A lower bound from an effective Hamiltonian: 5 electrons in 4 orbitals of the radical F[C]1CO1 with its C2–O bond stretched to 1.70 Å

The radical C₂H₂FO (SMILES F[C]1CO1, with its heavy atoms numbered from the left), with its C2–O bond stretched from 1.34 to 1.70 Å. We keep 5 electrons in 4 localized ROHF/cc-pVDZ orbitals of the doublet, and freeze the other 26. Filled in the mean field: 1 = sp(C2) + p(O), 2 = p(O). Half filled: 3 = sp(C2). Empty: 4 = σ*(C2–O).
H = Σ h_pq E_pq + ½ Σ (pq|rs) (E_pq E_rs − δ_qr E_ps), where E_pq = a†_p↑ a_q↑ + a†_p↓ a_q↓. It is defined by these rounded integrals, in millihartree, with h_pq = h_qp and (pq|rs) = (qp|rs) = (rs|pq). Any others are small, and are set to zero.
h11 = −2653, h22 = −2686, h33 = −1738, h44 = −1971, h12 = 2, h13 = 47, h14 = 274, h23 = 75, h24 = −17, h34 = −127
(11|11) = 614, (11|22) = 598, (11|33) = 342, (11|44) = 504, (22|22) = 744, (22|33) = 284, (22|44) = 456, (33|33) = 618, (33|44) = 478, (44|44) = 581
(12|12) = 29, (13|13) = 18, (14|14) = 121, (23|23) = 10, (24|24) = 16, (34|34) = 38
(11|12) = −1, (11|13) = −20, (11|14) = −95, (11|23) = −27, (11|24) = 5, (11|34) = 43, (22|12) = −2, (22|13) = −35, (22|14) = −139, (22|23) = −51, (22|24) = 8, (22|34) = 37, (33|12) = 6, (33|13) = 40, (33|14) = 92, (33|23) = 31, (33|24) = −2, (33|34) = −5, (44|12) = −2, (44|13) = 10, (44|14) = 29, (44|23) = 2, (44|34) = 16
(12|14) = 1, (12|23) = −3, (12|24) = −14, (12|34) = 5, (13|14) = 31, (13|23) = 9, (13|24) = 2, (13|34) = 12, (14|23) = 26, (14|24) = −4, (14|34) = −9, (23|24) = 1, (23|34) = −3, (24|34) = 2

The aim is a lower bound on the lowest doublet level from a small matrix. The search is for the few configurations that have to be treated exactly. The exact low levels and their states were computed first, by diagonalization. No proof relies on them, but they were used to pose the problem, and help to choose where to start, which bounds to try or keep and when to stop. A ket such as |2udu⟩ is the normalized, spin-adapted configuration with those occupations n1, n2, …, where u and d are single electrons that raise and lower the running spin by ½ (Condon–Shortley phases, creators in orbital order). Numbers are shown rounded, so 0.00 need not be exactly zero, and bounds are rounded outwards. Any number whose inputs aren't all shown comes from unrounded values, and a list of the lowest or largest may stop within a tie.

Setting up
E₁ ≤ E₂ ≤ … are the levels of H on the 20 doublet configurations of 5 electrons.
Measure energies from ⟨22u0|H|22u0⟩ = 2h11 + 2h22 + h33 + (11|11) + (22|22) + 4(11|22) + 2(11|33) + 2(22|33) − 2(12|12) − (13|13) − (23|23) = −2·2653 − 2·2686 − 1738 + 614 + 744 + 4·598 + 2·342 + 2·284 − 2·29 − 18 − 10 = −7500. The mean field of |22u0⟩, F_pq = h_pq + Σ_r n_r [(pq|rr) − ½(pr|rq)], has F11 = −539, F22 = −496, F33 = −205, F44 = 271, F13 = −20 and F23 = −14.5, with the rest at most 1.5 in size.
The lowest diagonal energies:
  |22u0⟩ at 0
  ⟨u220|H|u220⟩ = F33 − F11 + ½(33|33) − (11|33) + ½(13|13) = −205 + 539 + ½·618 − 342 + ½·18 = 310
  ⟨2u20|H|2u20⟩ = F33 − F22 + ½(33|33) − (22|33) + ½(23|23) = −205 + 496 + ½·618 − 284 + ½·10 = 321 (p(O) → sp(C2))
  ⟨220u|H|220u⟩ = F44 − F33 + ½(33|33) − (33|44) + ½(34|34) = 271 + 205 + ½·618 − 478 + ½·38 = 326 (sp(C2) → σ*)
  |2udu⟩ at 334, |2uud⟩ at 368

Round 1
Gershgorin's theorem, with positive weights w, comes from a square (w_g c_f ± w_f c_g)² in the amplitudes of each two coupled configurations. Outside a chosen model space, it puts H above the diagonal matrix G_f = H_ff − R_f/w_f, with R_f = Σ |H_fg| w_g over the others outside. If the model space has m configurations, then by min-max level m + 1 is at least the lowest row G_f.
Take |22u0⟩ as the model space. To reach a target t, start at w = 1 and keep raising each weight to the first whole number above R_f/(H_ff − t).
Take the target t = 0.3 H_ff − 150, the best for the fold below of ten that were tried, each raised by bisection as far as limited weights allow. Six rows fall short, the worst needing 753/375 = 2.0 for |2u20⟩, 589/384 = 1.5 for |2udu⟩ and 1067/900 = 1.2 for |uu2d⟩. The weights settle at 23 for |2u20⟩; 15 for |uu2d⟩; 12 for |2udu⟩; 11 for |2uud⟩ and |ud2u⟩; 10 for |0u22⟩; 8 for |uud2⟩; 2 to 7 for 12 more. For example:
  |2u20⟩: 321 − (260·15 to |uu2d⟩ + 170·11 to |ud2u⟩ + 2771 to 14 others)/23 = −50
Let i and j run over a model space, and on the span of the other configurations let H be at least a diagonal matrix with entries b_f > e. Completing the square in their amplitudes folds them into the effective Hamiltonian M_ij = H_ij − Σ_f H_if H_fj/(b_f − e) (Löwdin's partitioning). As H − e has no more negative eigenvalues than M − e, and M falls as e rises, level k is at least the lesser of e and M's k-th eigenvalue.
Fold into |22u0⟩, with b_f = 0.3 H_ff − 150 and e = −77. This e is a round value near the best one, which was found numerically. The largest terms:
  |u2du⟩: coupling 12; H_ff = 393.5, b_f − e = 45
  |uu2d⟩: coupling 29; H_ff = 1071.5, b_f − e = 248
  |022u⟩: coupling −31; H_ff = 973, b_f − e = 219
  |02u2⟩: coupling 121; H_ff = 1041, b_f − e = 239
Then:
  M11 = 0 − 121²/239 − 31²/219 − 29²/248 − … = −77.24
So E₁ ≥ −77.3.
A configuration with the coupling v to M's eigenvector costs the bound v²/(b_f − e), against a second-order estimate of v²/(H_ff − e). Moving it into the model space should save about the difference, but moving in a low configuration may instead raise every b_f.
Candidates:
  |2u20⟩: H_ff = 321, v = −1, cost 0.043, estimate 0.003
  |2udu⟩: H_ff = 334, v = −2.8, cost 0.29, estimate 0.019
  |u2du⟩: H_ff = 393.5, v = 12, cost 3.2, estimate 0.31
  |022u⟩: H_ff = 973, v = −31, cost 4.4, estimate 0.92
  |02u2⟩: H_ff = 1041, v = 121, cost 61, estimate 13
Moving in each pair, with a new scan of the targets for each:
  |2u20⟩ and |2udu⟩, with t = 0.6 H_ff − 160: E₁ ≥ −39.9
  |2u20⟩ and |u2du⟩, with t = 0.5 H_ff − 110: E₁ ≥ −51.3
  |2u20⟩ and |022u⟩, with t = 0.5 H_ff − 130: E₁ ≥ −50.0
  |2u20⟩ and |02u2⟩, with t = 0.5 H_ff − 120: E₁ ≥ −31.0
  |2udu⟩ and |u2du⟩, with t = 10: E₁ ≥ −61.5
  |2udu⟩ and |022u⟩, with t = −10: E₁ ≥ −73.2
  |2udu⟩ and |02u2⟩, with t = 0.2 H_ff − 50: E₁ ≥ −40.2
  |u2du⟩ and |022u⟩, with t = 0: E₁ ≥ −71.1
  |u2du⟩ and |02u2⟩, with t = 0: E₁ ≥ −39.6
  |022u⟩ and |02u2⟩, with t = 0: E₁ ≥ −47.0

Round 2
Take |22u0⟩, |2u20⟩ and |02u2⟩ as the model space.
Take the target t = 0.5 H_ff − 120. Six rows fall short, the worst needing 364/275 = 1.3 for |u220⟩, 559/287 = 1.9 for |2udu⟩ and 399/304 = 1.3 for |2uud⟩. The weights settle at 25 for |2udu⟩; 19 for |2uud⟩; 18 for |uu2d⟩; 16 for |uud2⟩; 15 for |0u22⟩; 14 for |ud2u⟩ and |udu2⟩; 4 to 12 for 10 more. For example:
  |2udu⟩: 334 − (129·16 to |uud2⟩ + 100.5·14 to |udu2⟩ + 3667 to 13 others)/25 = 48
Fold into |22u0⟩, |2u20⟩ and |02u2⟩, with b_f = 0.5 H_ff − 120 and e = −31. The largest terms:
  |2uud⟩: couplings 2.4, −49, 1.2; H_ff = 368, b_f − e = 95
  |u2ud⟩: couplings −8.6, 26, −146; H_ff = 516.5, b_f − e = 169
  |u2du⟩: couplings 12, 22, −101; H_ff = 393.5, b_f − e = 108
  |uu2d⟩: couplings 29, −260, 32; H_ff = 1071.5, b_f − e = 447
  |ud2u⟩: couplings 20, −170, 11; H_ff = 992.5, b_f − e = 407
Then:
  M11 = 0 − 31²/397.5 − 29²/447 − 12²/108 − … = −8.3
  M22 = 321 − 260²/447 − 170²/407 − 49²/95 − … = 29.6
  M33 = 1041 − 146²/169 − 101²/108 − 31²/74 − … = 792.8
  M23 = 0 + 26·146/169 + 22·101/108 + 260·32/447 + … = 76.5
  M12 = −1 + 29·260/447 + 20·170/407 − 12·22/108 + … = 25.9
M's lower triangle:
  |22u0⟩: −8.3
  |2u20⟩: 25.9, 29.62
  |02u2⟩: 124.6, 76.5, 792.8
Its eigenvalues are −31.0, 25.4 and 819.7. So E₁ ≥ −31.
The eigenvector for E₁ is (0.96, −0.26, −0.12). Candidates:
  |2udu⟩: H_ff = 334, v = −10.4, cost 1.4, estimate 0.30
  |u220⟩: H_ff = 310, v = −0.58, cost 0.005, estimate 0.001
  |u2du⟩: H_ff = 393.5, v = 18.14, cost 3.1, estimate 0.775
  |uu2d⟩: H_ff = 1071.5, v = 91, cost 19, estimate 7.5
  |ud2u⟩: H_ff = 992.5, v = 61.3, cost 9.2, estimate 3.7
Moving in each pair, with a new scan of the targets for each:
  |2udu⟩ and |u220⟩, with t = 200: E₁ ≥ −22.48
  |2udu⟩ and |u2du⟩, with t = 0.5 H_ff − 30: E₁ ≥ −24.06
  |2udu⟩ and |uu2d⟩, with t = 0.6 H_ff − 70: E₁ ≥ −22.07
  |2udu⟩ and |ud2u⟩, with t = 0.5 H_ff − 30: E₁ ≥ −23.02
  |u220⟩ and |u2du⟩, with t = 0.5 H_ff − 100: E₁ ≥ −29.20
  |u220⟩ and |uu2d⟩, with t = 80: E₁ ≥ −20.98
  |u220⟩ and |ud2u⟩, with t = 150: E₁ ≥ −21.68
  |u2du⟩ and |uu2d⟩, with t = 90: E₁ ≥ −21.66
  |u2du⟩ and |ud2u⟩, with t = 0.5 H_ff − 70: E₁ ≥ −23.21
  |uu2d⟩ and |ud2u⟩, with t = 0.5 H_ff − 60: E₁ ≥ −23.70

Round 3
Take |22u0⟩, |2u20⟩, |02u2⟩, |u220⟩ and |uu2d⟩ as the model space.
Take the target t = 80. Two rows fall short, needing 546/254 = 2.1 for |2udu⟩ and 340/288 = 1.2 for |2uud⟩. The weights settle at 3 for |2udu⟩; 2 for |220u⟩, |2uud⟩ and |u2du⟩; 1 elsewhere. For example:
  |2udu⟩: 334 − (129 to |uud2⟩ + 100.5 to |udu2⟩ + 389 to 11 others)/3 = 128
Fold into |22u0⟩, |2u20⟩, |02u2⟩, |u220⟩ and |uu2d⟩, with b_f = G_f and e = −20.98. The largest terms:
  |u2ud⟩: couplings −8.6, 26, −146, −20, −27; H_ff = 516.5, b_f − e = 237
  |u2du⟩: couplings 12, 22, −101, 55, −1.7; H_ff = 393.5, b_f − e = 248
  |ud2u⟩: couplings 20, −170, 11, 4.9, 91; H_ff = 992.5, b_f − e = 415
  |uud2⟩: couplings 0, −11, 11, −2.4, 84; H_ff = 972, b_f − e = 108
  |022u⟩: couplings −31, −1, 43, 182, −4.9; H_ff = 973, b_f − e = 772
  |0u22⟩: couplings 0, 121, −57, 4, −429; H_ff = 1885, b_f − e = 1273
Then:
  M11 = 0 − 31²/772 − 20²/415 − 12²/248 − … = −3.93
  M22 = 321 − 170²/415 − 49²/197 − 121²/1273 − … = 212.08
  M33 = 1041 − 146²/237 − 101²/248 − 31²/168 − … = 896.60
  M44 = 310 − 182²/772 − 55²/248 − 38²/379 − … = 247.42
  M25 = −259.65 + 121·429/1273 + 170·91/415 + 49·55.5/197 + … = −154.75
M's lower triangle:
  |22u0⟩: −3.93
  |2u20⟩: 8.52, 212.08
  |02u2⟩: 121.11, 36.87, 896.60
  |u220⟩: 2.99, −4.43, 6.37, 247.42
  |uu2d⟩: 22.18, −154.75, −16.11, −3.95, 817.35
Its eigenvalues are −20.97, 173.32, 247.77, 848.21 and 921.20. So E₁ ≥ −20.98.

A trial state for E₁
Let ψ be the normalized lowest state in a trial space of selected configurations, with the mean μ (an upper bound), the residual r = (H − μ)ψ and the variance σ² = |r|². Select |22u0⟩, |2u20⟩, |02u2⟩, |u220⟩ and |uu2d⟩. Then μ = −14.58 and σ² = 2760. Here ψ = 0.99|22u0⟩ − 0.11|02u2⟩ − 0.03|uu2d⟩ − 0.02|2u20⟩ + ….
The largest |r| are 35 on |022u⟩, 23 on |u2du⟩ and 19 on |ud2u⟩. Add all above 10, which takes the trial space from five to 10 configurations. Then μ = −18.27 and σ² = 216.

Result
So E₁ lies in [−20.98, −18.2], a window of 2.78. Diagonalization gives E₁ = −18.642 and E₂ = 198 (computed).

A second case: 4 electrons in a singlet, with the same Hamiltonian

The aim is a lower bound on the lowest singlet level from a small matrix. The search is for the few configurations that have to be treated exactly. Again the exact levels and states were used to pose the problem, and help to choose where to start, which bounds to try or keep and when to stop.

Setting up
E₁ ≤ E₂ ≤ … are the levels of H on the 20 singlet configurations of 4 electrons.
Measure energies from ⟨2ud0|H|2ud0⟩ = 2h11 + h22 + h33 + (11|11) + 2(11|22) + 2(11|33) + (22|33) − (12|12) − (13|13) + (23|23) = −2·2653 − 2686 − 1738 + 614 + 2·598 + 2·342 + 284 − 29 − 18 + 10 = −6989. The mean field of |2ud0⟩ has F11 = −1122.5, F22 = −868, F33 = −484, F44 = −177, F13 = 13.5, F14 = 133, F23 = 11 and F34 = −38, with the rest at most 4.5 in size.
The lowest diagonal energies:
  |2ud0⟩ at 0
  ⟨2200|H|2200⟩ = F22 − F33 + ½(22|22) + ½(33|33) − (22|33) − (23|23) = −868 + 484 + ½·744 + ½·618 − 284 − 10 = 3 (sp(C2) → p(O))
  ⟨u2d0|H|u2d0⟩ = F22 − F11 + ½(22|22) − (11|22) + ½(12|12) + 1.5(13|13) − 1.5(23|23) = −868 + 1122.5 + ½·744 − 598 + ½·29 + 1.5·18 − 1.5·10 = 55
  |2u0d⟩ at 166

Round 1
Take |2ud0⟩ as the model space.
Take the target t = 0.3 H_ff − 190, the best for the fold below of ten that were tried, each raised by bisection as far as limited weights allow. Seven rows fall short, the worst needing 475/192 = 2.5 for |2200⟩, 335/228.5 = 1.5 for |u2d0⟩ and 918/623 = 1.5 for |uudd⟩. The weights settle at 35 for |2200⟩; 23 for |u2d0⟩; 19 for |uudd⟩; 17 for |2020⟩; 15 for |u02d⟩; 14 for |u20d⟩ and |udud⟩; 7 to 13 for 12 more. For example:
  |2200⟩: 3 − (120·14 to |u20d⟩ + 121·11 to |0202⟩ + 3602 to 10 others)/35 = −186
Fold into |2ud0⟩, with b_f = 0.3 H_ff − 190 and e = −257. This e is a round value near the best one, which was found numerically. The largest terms:
  |2200⟩: coupling −42; H_ff = 3, b_f − e = 68
  |uudd⟩: coupling 147; H_ff = 618.5, b_f − e = 253
  |udud⟩: coupling −122; H_ff = 587.5, b_f − e = 243
  |0ud2⟩: coupling 121; H_ff = 1312, b_f − e = 461
Then:
  M11 = 0 − 147²/253 − 122²/243 − 121²/461 − … = −258.84
So E₁ ≥ −258.9.
Candidates:
  |2200⟩: H_ff = 3, v = −42.4, cost 27, estimate 6.9
  |u2d0⟩: H_ff = 55, v = 13, cost 2.0, estimate 0.54
  |uudd⟩: H_ff = 618.5, v = 147, cost 86, estimate 25
  |udud⟩: H_ff = 587.5, v = −122, cost 61, estimate 18
  |0ud2⟩: H_ff = 1312, v = 121, cost 32, estimate 9.3
Moving in each pair, with a new scan of the targets for each:
  |2200⟩ and |u2d0⟩, with t = 0.2 H_ff − 30: E₁ ≥ −222
  |2200⟩ and |uudd⟩, with t = −10: E₁ ≥ −155
  |2200⟩ and |udud⟩, with t = 0.3 H_ff − 100: E₁ ≥ −193
  |2200⟩ and |0ud2⟩, with t = −10: E₁ ≥ −186
  |u2d0⟩ and |uudd⟩, with t = 0.3 H_ff − 110: E₁ ≥ −178
  |u2d0⟩ and |udud⟩, with t = 0.3 H_ff − 140: E₁ ≥ −209
  |u2d0⟩ and |0ud2⟩, with t = 0.3 H_ff − 130: E₁ ≥ −222
  |uudd⟩ and |udud⟩, with t = 0.2 H_ff − 130: E₁ ≥ −180
  |uudd⟩ and |0ud2⟩, with t = −140: E₁ ≥ −179
  |udud⟩ and |0ud2⟩, with t = −140: E₁ ≥ −208

Round 2
Take |2ud0⟩, |2200⟩ and |uudd⟩ as the model space.
Take the target t = −10. Four rows fall short, the worst needing 275/65 = 4.2 for |u2d0⟩, 238/176 = 1.4 for |2u0d⟩ and 838/781 = 1.1 for |2020⟩. The weights settle at 7 for |u2d0⟩; 2 for |2u0d⟩, |udud⟩, |02ud⟩, |ud20⟩, |20ud⟩, |2020⟩ and |u02d⟩; 1 elsewhere. For example:
  |u2d0⟩: 55 − (114·2 to |02ud⟩ + 28·2 to |ud20⟩ + 161 to 12 others)/7 = −9
Fold into |2ud0⟩, |2200⟩ and |uudd⟩, with b_f = G_f and e = −155. The largest terms:
  |2020⟩: couplings 74, 10, 45; H_ff = 771, b_f − e = 179
  |u20d⟩: couplings 47, −120, −3.7; H_ff = 425, b_f − e = 201
  |udud⟩: couplings −122, −28, −84; H_ff = 587.5, b_f − e = 372
  |0202⟩: couplings 0, 121, 45; H_ff = 792, b_f − e = 538
  |0ud2⟩: couplings 121, 0, 331; H_ff = 1312, b_f − e = 566
Then:
  M11 = 0 − 122²/372 − 74²/179 − 121²/566 − … = −125.1
  M22 = 3 − 120²/201 − 121²/538 − 57²/146 − … = −132.7
  M33 = 618.5 − 331²/566 − 84²/372 − 80²/434 − … = 346.9
  M13 = 147.0 − 121·331/566 − 122·84/372 − 74·45/179 + … = 9.9
  M23 = 41.6 − 121·45/538 − 28·84/372 − 44·16/209 + … = 17.0
M's lower triangle:
  |2ud0⟩: −125.1
  |2200⟩: −23.8, −132.7
  |uudd⟩: 9.9, 17.0, 346.9
Its eigenvalues are −153.8, −104.8 and 347.7. So E₁ ≥ −155.
The eigenvector for E₁ is (0.65, 0.76, −0.04). Candidates:
  |2020⟩: H_ff = 771, v = 53.4, cost 16, estimate 3.1
  |u2d0⟩: H_ff = 55, v = −35, cost 8.3, estimate 5.8
  |u20d⟩: H_ff = 425, v = −61, cost 19, estimate 6.4
  |udud⟩: H_ff = 587.5, v = −97, cost 25, estimate 13
  |02ud⟩: H_ff = 622, v = 32, cost 4.9, estimate 1.3
Moving in each pair, with a new scan of the targets for each:
  |2020⟩ and |u2d0⟩, with t = 120: E₁ ≥ −131.5
  |2020⟩ and |u20d⟩, with t = 0: E₁ ≥ −131.1
  |2020⟩ and |udud⟩, with t = −40: E₁ ≥ −132.4
  |2020⟩ and |02ud⟩, with t = 20: E₁ ≥ −133.1
  |u2d0⟩ and |u20d⟩, with t = 30: E₁ ≥ −143.2
  |u2d0⟩ and |udud⟩, with t = 70: E₁ ≥ −124.6
  |u2d0⟩ and |02ud⟩, with t = 40: E₁ ≥ −132.7
  |u20d⟩ and |udud⟩, with t = 0: E₁ ≥ −131.0
  |u20d⟩ and |02ud⟩, with t = −20: E₁ ≥ −144.7
  |udud⟩ and |02ud⟩, with t = −10: E₁ ≥ −133.0

Round 3
Take |2ud0⟩, |2200⟩, |uudd⟩, |u2d0⟩ and |udud⟩ as the model space.
Take the target t = 70. Three rows fall short, needing 236/96 = 2.5 for |2u0d⟩, 685/587 = 1.2 for |20ud⟩ and 817/701 = 1.2 for |2020⟩. The weights settle at 3 for |2u0d⟩ and |2020⟩; 2 for |20ud⟩ and |u02d⟩; 1 elsewhere. For example:
  |2u0d⟩: 166 − (97 to |ud02⟩ + 25·2 to |20ud⟩ + 131 to 9 others)/3 = 73
Fold into |2ud0⟩, |2200⟩, |uudd⟩, |u2d0⟩ and |udud⟩, with b_f = G_f and e = −124.6. The largest terms:
  |u20d⟩: couplings 47, −120, −3.7, 20, −0.71; H_ff = 425, b_f − e = 329
  |ud20⟩: couplings −38, −13, −37, −28, −96; H_ff = 643, b_f − e = 304
  |u02d⟩: couplings 50, 0, 99, −1, −54; H_ff = 1716, b_f − e = 528
  |02ud⟩: couplings −1, 44, 16, 114, 2.1; H_ff = 622, b_f − e = 429
  |0202⟩: couplings 0, 121, 45, −13, −16; H_ff = 792, b_f − e = 681
  |0ud2⟩: couplings 121, 0, 331, 4, −154; H_ff = 1312, b_f − e = 855
Then:
  M11 = 0 − 121²/855 − 74²/419 − 47²/329 − … = −54.1
  M22 = 3 − 120²/329 − 121²/681 − 44²/429 − … = −69.3
  M33 = 618.5 − 331²/855 − 99²/528 − 80²/994 − … = 442.1
  M44 = 55 − 114²/429 − 28²/304 − 28²/441 − … = 16.6
  M13 = 147.0 − 121·331/855 − 50·99/528 − 74·45/419 + … = 72.0
M's lower triangle:
  |2ud0⟩: −54.1
  |2200⟩: −28.7, −69.3
  |uudd⟩: 72.0, 27.7, 442.1
  |u2d0⟩: 5.3, −61.1, −6.3, 16.6
  |udud⟩: −103.5, −28.9, −17.8, −3.7, 504.3
Its eigenvalues are −124.6, −62.9, 51.3, 440.6 and 535.2. So E₁ ≥ −124.6.
The eigenvector for E₁ is (0.57, 0.75, −0.10, 0.30, 0.13). Candidates:
  |2u0d⟩: H_ff = 166, v = −18, cost 1.7, estimate 1.1
  |u20d⟩: H_ff = 425, v = −56.5, cost 9.7, estimate 5.8
  |ud20⟩: H_ff = 643, v = −48, cost 7.6, estimate 3.0
  |ud02⟩: H_ff = 699, v = −3.4, cost 0.036, estimate 0.014
  |02ud⟩: H_ff = 622, v = 65, cost 9.9, estimate 5.7
Moving in each pair, with a new scan of the targets for each:
  |2u0d⟩ and |u20d⟩, with t = 170: E₁ ≥ −120.0
  |2u0d⟩ and |ud20⟩, with t = 180: E₁ ≥ −121.2
  |2u0d⟩ and |ud02⟩, with t = 250: E₁ ≥ −123.9
  |2u0d⟩ and |02ud⟩, with t = 180: E₁ ≥ −118.5
  |u20d⟩ and |ud20⟩, with t = 70: E₁ ≥ −116.5
  |u20d⟩ and |ud02⟩, with t = 100: E₁ ≥ −120.5
  |u20d⟩ and |02ud⟩, with t = 110: E₁ ≥ −118.2
  |ud20⟩ and |ud02⟩, with t = 100: E₁ ≥ −119.2
  |ud20⟩ and |02ud⟩, with t = 70: E₁ ≥ −116.2
  |ud02⟩ and |02ud⟩, with t = 100: E₁ ≥ −119.1

Round 4
Take |2ud0⟩, |2200⟩, |uudd⟩, |u2d0⟩, |udud⟩, |ud20⟩ and |02ud⟩ as the model space.
Take the target t = 70. Three rows fall short, needing 224/96 = 2.3 for |2u0d⟩, 648/587 = 1.1 for |20ud⟩ and 812/701 = 1.2 for |2020⟩. The weights settle at 3 for |2u0d⟩ and |2020⟩; 2 for |20ud⟩ and |u02d⟩; 1 elsewhere. For example:
  |2u0d⟩: 166 − (97 to |ud02⟩ + 25·2 to |20ud⟩ + 119 to 8 others)/3 = 77
Fold into |2ud0⟩, |2200⟩, |uudd⟩, |u2d0⟩, |udud⟩, |ud20⟩ and |02ud⟩, with b_f = G_f and e = −116.2. The largest terms:
  |2020⟩: couplings 74, 10, 45, 4.2, −16, 5.7, 0; H_ff = 771, b_f − e = 412
  |u20d⟩: couplings 47, −120, −3.7, 20, −0.71, 3, −19; H_ff = 425, b_f − e = 342
  |ud02⟩: couplings 9, 5.7, 37, −2, −66, 38, 8; H_ff = 699, b_f − e = 366
  |u02d⟩: couplings 50, 0, 99, −1, −54, −12, 3; H_ff = 1716, b_f − e = 527
  |0202⟩: couplings 0, 121, 45, −13, −16, 0, −54; H_ff = 792, b_f − e = 727
  |0u2d⟩: couplings −31, 0, −80, −22, −54, 293, −53; H_ff = 1422, b_f − e = 1331
  |0ud2⟩: couplings 121, 0, 331, 4, −154, 9, 5; H_ff = 1312, b_f − e = 861
Then:
  M11 = 0 − 121²/861 − 74²/412 − 47²/342 − … = −49.0
  M22 = 3 − 120²/342 − 121²/727 − 16²/339 − … = −61.1
  M33 = 618.5 − 331²/861 − 99²/527 − 45²/412 − … = 450.2
  M44 = 55 − 28²/521 − 20²/342 − 16²/276 − … = 50.0
  M35 = −84.0 + 331·154/861 + 99·54/527 + 37·66/366 + … = −6.1
M's lower triangle:
  |2ud0⟩: −49.0
  |2200⟩: −27.9, −61.1
  |uudd⟩: 77.4, 31.5, 450.16
  |u2d0⟩: 8.8, −48.5, 1.6, 50.0
  |udud⟩: −91.3, −24.8, −6.1, 6.2, 537.1
  |ud20⟩: −35.4, −12.6, −24.6, −23.8, −77.1, 573.0
  |02ud⟩: 0.4, 48.7, 12.9, 115.5, 2.0, −5.1, 597.4
Its lowest eigenvalues are −116.1, −57.4, 57.3, 439.0 and 513.1. So E₁ ≥ −116.2.

A trial state for E₁
Select |2ud0⟩, |2200⟩, |uudd⟩, |u2d0⟩, |udud⟩, |ud20⟩ and |02ud⟩. Then μ = −92.4 and σ² = 9670. Here ψ = 0.72|2ud0⟩ + 0.61|2200⟩ + 0.23|u2d0⟩ − 0.16|uudd⟩ + 0.14|udud⟩ − 0.07|02ud⟩ + 0.07|ud20⟩.
The largest |r| are 65 on |0202⟩, 51 on |2020⟩ and 33 on |u20d⟩. Add all above 20, which takes the trial space from seven to 12 configurations. Then μ = −107.4 and σ² = 831.

Result
So E₁ lies in [−116.2, −107.4], a window of 8.8. Diagonalization gives E₁ = −108.00 and E₂ = −48 (computed).